A Delsarte–Yudin test of 4 mutually unbiased bases in dimension 19 as a ground state of (1 − r²)³ on ℂP¹⁸

N = 76 pure states of a system with 19 levels act as classical particles. Unit vectors x and y have the distance r = √(1 − |⟨x,y⟩|²). The energy E sums (1 − r²)³ over all 2850 pairs, and E₀ is its minimum. The candidate is 4 of the 20 mutually unbiased bases that are known to exist here.

Bounds are rounded outwards (lower ones down, upper ones up). Unlike other decimals, differences from a bound (also as percentages) use its printed value.

A vector is orthogonal to the 18 others of its basis, and has squared overlap 1/19 with the 57 in other bases.

With t = |⟨x,y⟩|², a pair has f(t) = t³. The zonal polynomials of ℂP¹⁸ are P₁ = (19t − 1)/18, P₂ = (210t² − 40t + 1)/171, P₃ = (1771t³ − 693t² + 63t − 1)/1140, … Decimals are calculated from unrounded values, and then rounded.
t | partners n | f | P₁ | P₂ | P₃
0 | 18 | 0 | −1/18 | 1/171 | −1/1140
1/19 | 57 | 1/6859 | 0 | −21/6859 | 374/651605
So E/N = ½ Σ n f = 3/722. The candidate's structure factors S_k = 1 + Σ n P_k are S₁ = 0, S₂ = 336/361, S₃ = 69751/68590, so it's a 1-design. Any configuration's S_k are sums of squares, and for h = Σ c_k P_k,
2E/N = 76c₀ − h(1) + Σ n (f − h) + Σ_(k≥1) c_k S_k.
A bound needs h ≤ f and c₁, c₂, … ≥ 0.

Interpolating f at its own 0, 1/19, 1/19 gives Newton coefficients 0, 1/361, 2/19, and h = 14/34295 + (786/48013) P₁ + (3/35) P₂. It proves E₀/N ≥ −0.03574, and misses the candidate by (c₂S₂)/2 ≈ 0.0399.

With S₁ = 0 the 75 partners have the mean t = 1/25, so Jensen's inequality suggests a tangent there. At t = 1/25, f = 1/15625 and f′ = 3/625, so the tangent is h = 37/296875 + (54/11875) P₁. The slack f − h = (1/25)(t − 1/25)²(2 + 25t) is nonnegative on [0, 1). Hence E₀/N ≥ (76c₀ − h(1))/2 = (76 × 37/296875 − 73/15625)/2, and
0.00240 ≤ E₀/N ≤ 0.00416.

These bounds differ by 0.00176, which is 42% of the upper bound. Of the slack, 65.6% comes from t = 0 and 34.4% from t = 1/19. The candidate is not a ground state: numerical descent reaches a verified E/N ≤ 0.00245, which is below the candidate's E/N by 0.00171, or 97% of the gap. So 0.00240 ≤ E₀/N ≤ 0.00245.